Ground-state bootstrap of coupled anharmonic modes

On the whole of ℝ², with ħ = 1, H = 0.125p_x² + 0.5p_y² + V and
  V = −0.5x² + x⁴ − 0.5y² + y⁴ + 0.5x²y² − 0.5xy².
Bound the ground energy E₀ on both sides.

Bounds, including derived ones, are rounded outwards (lower ones down, upper ones up). Widths, growth factors and percentages come from the printed numbers, and keep two significant digits.

The ground state is invariant under y → −y. The partial derivatives of V are
  V_x = 4x³ + xy² − 0.5y² − x
  V_y = x²y + 4y³ − xy − y
Stationarity, ⟨[H, O]⟩ = 0, gives
  O = xp_x: ⟨p_x²⟩ = 16⟨x⁴⟩ + 4⟨x²y²⟩ − 2⟨xy²⟩ − 4⟨x²⟩
  O = yp_y: ⟨p_y²⟩ = ⟨x²y²⟩ + 4⟨y⁴⟩ − ⟨xy²⟩ − ⟨y²⟩
  O = p_x: 4⟨x³⟩ + ⟨xy²⟩ − 0.5⟨y²⟩ − ⟨x⟩ = 0
So E₀ = ⟨ε⟩, with ε = 3x⁴ + 1.5x²y² + 3y⁴ − 1.25xy² − x² − y².

Every state has ⟨O†O⟩ ≥ 0, and the ground state also has ⟨O†[H, O]⟩ ≥ 0, as O cannot lower its energy. For O = ∂_x + W, with a polynomial W, these are ⟨P⟩ ≥ 0 and ⟨N⟩ ≥ 0, where
  P = 4xV_x + W² − W_x, N = ½V_xx − 2WV_x + 0.125W_x² + 0.5W_y², and likewise in the other variables, with their own ⟨p²⟩ from above as the first term of P.

From below:
  O = ∂_x + 0.1 + 1.6x + 0.7x² − y²: P₁ = 16.49x⁴ + 2.6x²y² + y⁴ + 2.24x³ − 5.2xy² − 1.3x² − 0.2y² − 1.08x − 1.59
  O = ∂_y + 1.1y: P₂ = x²y² + 4y⁴ − xy² + 0.21y² − 1.1
  ε − 0.125P₁ − 0.5P₂ = 0.93875x⁴ + 0.675x²y² + 0.875y⁴ − 0.28x³ − 0.1xy² − 0.8375x² − 1.08y² + 0.135x + 0.74875
This equals 0.34 + vᵀGv, where the positive pivots of G's Gaussian elimination show that it is a sum of squares:
  v = (y², x², x, 1), G = [0.875, 0.3375, −0.05, −0.54; 0.3375, 0.93875, −0.14, −0.44; −0.05, −0.14, 0.0425, 0.0675; −0.54, −0.44, 0.0675, 0.40875], pivots ≈ 0.88, 0.81, 0.022, 0.0089
Hence E₀ ≥ 0.34.

From above:
  O = ∂_x + 4.4x: N₃ = −35.2x⁴ − 8.8x²y² + 4.4xy² + 14.8x² + 0.5y² + 1.92
  O = ∂_y + 2.7y: N₄ = −5.4x²y² − 21.6y⁴ + 5.4xy² + 0.5x² + 11.4y² − 0.5x + 3.145
  −ε − 0.099N₃ − 0.17N₄ − 0.02V_x = 0.4848x⁴ + 0.2892x²y² + 0.672y⁴ − 0.08x³ − 0.1236xy² − 0.5502x² − 0.9775y² + 0.105x − 0.72473
This equals −1.17 + vᵀGv:
  v = (y², x², x, 1), G = [0.672, 0.1446, −0.0618, −0.48875; 0.1446, 0.4848, −0.04, −0.28; −0.0618, −0.04, 0.0098, 0.0525; −0.48875, −0.28, 0.0525, 0.44527], pivots ≈ 0.67, 0.45, 0.0025, 0.019
Hence E₀ ≤ 1.17.

Give weight 1 to x and y and weight 2 to each momentum. Both conditions, for all O up to a total weight, and stationarity, for products of two such O, form a semidefinite program in the moments. Its least and greatest ⟨H⟩ bound E₀, and its duals are checked exactly. The width between the bounds is relative to the zero-point energy, E₀ − min V ≈ 0.864.

constraints | free moments | lower | upper | width | seconds
⟨V⟩ with position moments only | 8 | −0.1602 | none | — | 0.01
weight 2, without ⟨O†[H, O]⟩ ≥ 0 | 7 | 0.357 | none | — | 0.02
weight 2 (8 operators) | 10 | 0.357 | 1.145 | 0.91 | 0.02
weight 3 (16 operators) | 20 | 0.6976 | 0.763 | 0.076 | 0.04
weight 4 (30 operators) | 30 | 0.703325 | 0.7049 | 0.0018 | 0.1
weight 5 (50 operators) | 48 | 0.70336257 | 0.7033664 | 4.4×10⁻⁶ | 0.5
weight 6 (80 operators) | 65 | 0.703362714 | 0.703362748 | 3.9×10⁻⁸ | 2

Trial states give E₀ ≤ 0.7052 (Hartree product) and E₀ ≤ 0.703362717 (44 oscillator states a variable). The bootstrap's upper bound passes the first at weight 4.

With constraints left out at weight 4, each bound's distance from the opposite end of the best interval, [0.703362714, 0.703362717], grows by the factor in brackets:

restriction | lower | upper
momenta appear in no product | 0.692 (×300) | 1.137 (×280)
no O above weight 2 mixes variables | 0.7009 (×65) | 0.717 (×8.9)
⟨O†[H, O]⟩ ≥ 0 only to weight 3, stationarity kept | 0.6979 (×140) | 0.763 (×39)
⟨O†O⟩ only to weight 3 | 0.6984 (×130) | 0.730 (×17)
no O of weight 4 acts on x | 0.7011 (×60) | 0.730 (×17)

The same constraints bound other means. The further columns are uncertified.

mean of | certified at weight 4 | a loose optimum at weight 2, without ⟨O†[H, O]⟩ ≥ 0 | Hartree product state
x | [0.1077, 0.1099] | 0.078 | 0.11
x² | [0.2163, 0.2179] | 0.30 | 0.22
y² | [0.3217, 0.3239] | 0.47 | 0.32
x²y² | [0.0687, 0.0699] | 0.14 | 0.070
x⁴ | [0.12188, 0.12227] | 0.097 | 0.12
p_x² | [1.2770, 1.2808] | 0.85 | 1.28

The covariance of x² and y² is in [−0.0019, 0.0004], which leaves its sign open. A Gaussian with variances 0.19 and 0.3, centred at (0.09, 0), gives E₀ ≤ 0.7360, above the best upper bound by 3.8% of the zero-point energy. The harmonic approximation min V + ½Σω, with min V ≈ −0.1602 and ω ≈ 0.760, 1.581, gives 1.0103, which is provably too high.